A lower bound from overlapping impurity models for a 12-site piece of the square lattice in the Hubbard model

The sites, with one orbital each, lie on a square grid:

     1   2
 3   4   5   6
 7   8   9  10
    11  12

The 16 nearest-neighbour bonds are 1–2, 3–4–5–6, 7–8–9–10, 11–12, 1–4, 2–5, 3–7, 4–8, 5–9, 6–10, 8–11 and 9–12. The Hamiltonian is H = −Σ tᵢⱼhᵢⱼ + U Σ nᵢ↑nᵢ↓, where hᵢⱼ = Σσ (c†ᵢσ cⱼσ + h.c.) hops along a bond. The hopping tᵢⱼ is −0.2 on the diagonals 1–3, 1–5, 2–4, 2–6, 3–8, 4–7, 4–9, 5–8, 5–10, 6–9, 7–11, 8–12, 9–11 and 10–12, and 1 on the other bonds, with U = 1.

We bound E₀, the lowest energy of this finite lattice model with 11 electrons, by writing H as small impurity models plus free electrons.

Bounds are rounded outwards (lower ones down, upper ones up). Gaps and their percentages come from the printed numbers.

The one-electron levels are −2.537, −1.604 (twice), −1.200, −0.464 (twice), −0.069, −0.063, 0.800, 1.868 (twice) and 3.469, so 11 free electrons leave an open shell, with three in the two orbitals at −0.464. The best determinant found gives −12.788 and a Lanczos vector of spin 1/2 over 731,808 determinants gives E₀ ≤ −12.990. The difference, 0.202, serves as the correlation energy.

Let P be the spin-summed density matrix of free electrons at a temperature τ. For τ = 0.2, the best of seven tried for single sites, the chemical potential is −0.39 and the occupations, each rounded from its full value, are over 1.99 (×3), 1.97, 1.19 (×2), 0.34, 0.33, 0.01 and under 0.01 (×3). In P, site i is tied to just one other orbital, its bath fᵢ ∝ Σ Pᵢⱼcⱼ over j ≠ i. Since n↑n↓ = 0.5(n − 1)² + 0.5(n − 1), we take from H, for each site, the two-orbital piece 0.5(nᵢ − 1)² − vΣσ(c†ᵢσfᵢσ + h.c.) + a(nᵢ − 1) + b(Σσ f†ᵢσfᵢσ − 1), with fᵢ normalized. What remains has no interaction, and the lowest energies of all the parts add up to a lower bound, although the fᵢ overlap. A piece's lowest energy is taken over all electron numbers. Below, fᵢ is row i of 100P, rounded and without its smallest entries, for the first of the equivalent sites; v, a and b are tuned; and the slack is the piece's mean in the symmetry-averaged trial state less its bound.

sites | fᵢ ∝ | v | a | b | energy ≥ | slack
1, 2, 3, 6, 7, 10, 11, 12 | 60c₂ + 45c₄ − 17c₆ − 17c₇ − 15c₃ + 14c₈ − 13c₉ − 13c₁₂ − 8c₁₀ + 7c₅ + 4c₁₁ | 0.22 | 0.06 | −0.08 | −0.2627 | 0.071
4, 5, 8, 9 | 45c₁ + 45c₃ + 35c₅ + 35c₈ − 16c₉ + 14c₆ + 14c₁₁ − 13c₁₀ − 13c₁₂ + 7c₂ + 7c₇ | 0.22 | −0.07 | −0.15 | −0.2583 | 0.079

The 12 pieces add up to at least −3.1348. H's one-body matrix less theirs has eigenvalues e = −1.7845, −0.9057 (twice), −0.5641, −0.3330, −0.3314, −0.3278 (twice), 0.3676, 1.4929 (twice) and 3.1666, and the remainder is Σ e(n − 1) over those orbitals, plus (U/2)(11 − 12) = −0.5. With 11 electrons Σ e(n − 1) is at least −10.358, so E₀ ≥ −0.5 − 10.358 − 3.1348 = −13.9928. The 12 pieces' slacks add up to 0.884, which is 88% of the 1.0028 between this and the upper bound.

With P unrounded, τ sets how far the baths reach. A piece can also be a bond with its baths (orthogonalized to it and each other), any one-body terms and tuned shares of U. Each bound is found and verified in about 0.07 s for sites and 0.4 s for bonds, and gaps are shares of the correlation energy.

τ | neighbours' share of Σ Pᵢⱼ², i ≠ j | E₀ ≥ from 12 sites | gap | E₀ ≥ from 16 bonds | gap
0.1 | 73% | −14.090 | 545% | −13.725 | 364%
0.2 | 82% | −13.971 | 486% | −13.593 | 299%
0.3 | 87% | −14.026 | 513% | −13.607 | 305%
0.5 | 92% | −14.075 | 537% | −13.665 | 334%
0.7 | 95% | −14.086 | 543% | −13.685 | 344%
1 | 97% | −14.100 | 550% | −13.694 | 349%
2 | 98% | −14.128 | 563% | −13.709 | 356%

At τ = 0.2, the 32 connected triples with their baths (up to six orbitals, 28 s) give E₀ ≥ −13.259, a gap of 133%. Without baths, the bounds and gaps are −15.284 (1136%) for sites, −14.877 (934%) for bonds, −14.396 (696%) for triples and −13.968 (484%) for connected sets of four. At best, −13.259 ≤ E₀ ≤ −12.990. At other U, the best of those temperatures give:

U | best determinant | E₀ ≤ | τ | E₀ ≥ from sites | gap | τ | E₀ ≥ from bonds | gap
0.5 | −14.033 | −14.084 | 0.1 | −14.500 | 816% | 0.1 | −14.367 | 555%
2 | −10.482 | −11.107 | 0.7 | −12.911 | 289% | 0.5 | −12.192 | 174%
4 | −7.317 | −8.630 | 2 | −11.242 | 199% | 2 | −10.111 | 113%
8 | −4.938 | −6.218 | 2 | −9.678 | 270% | 2 | −8.059 | 144%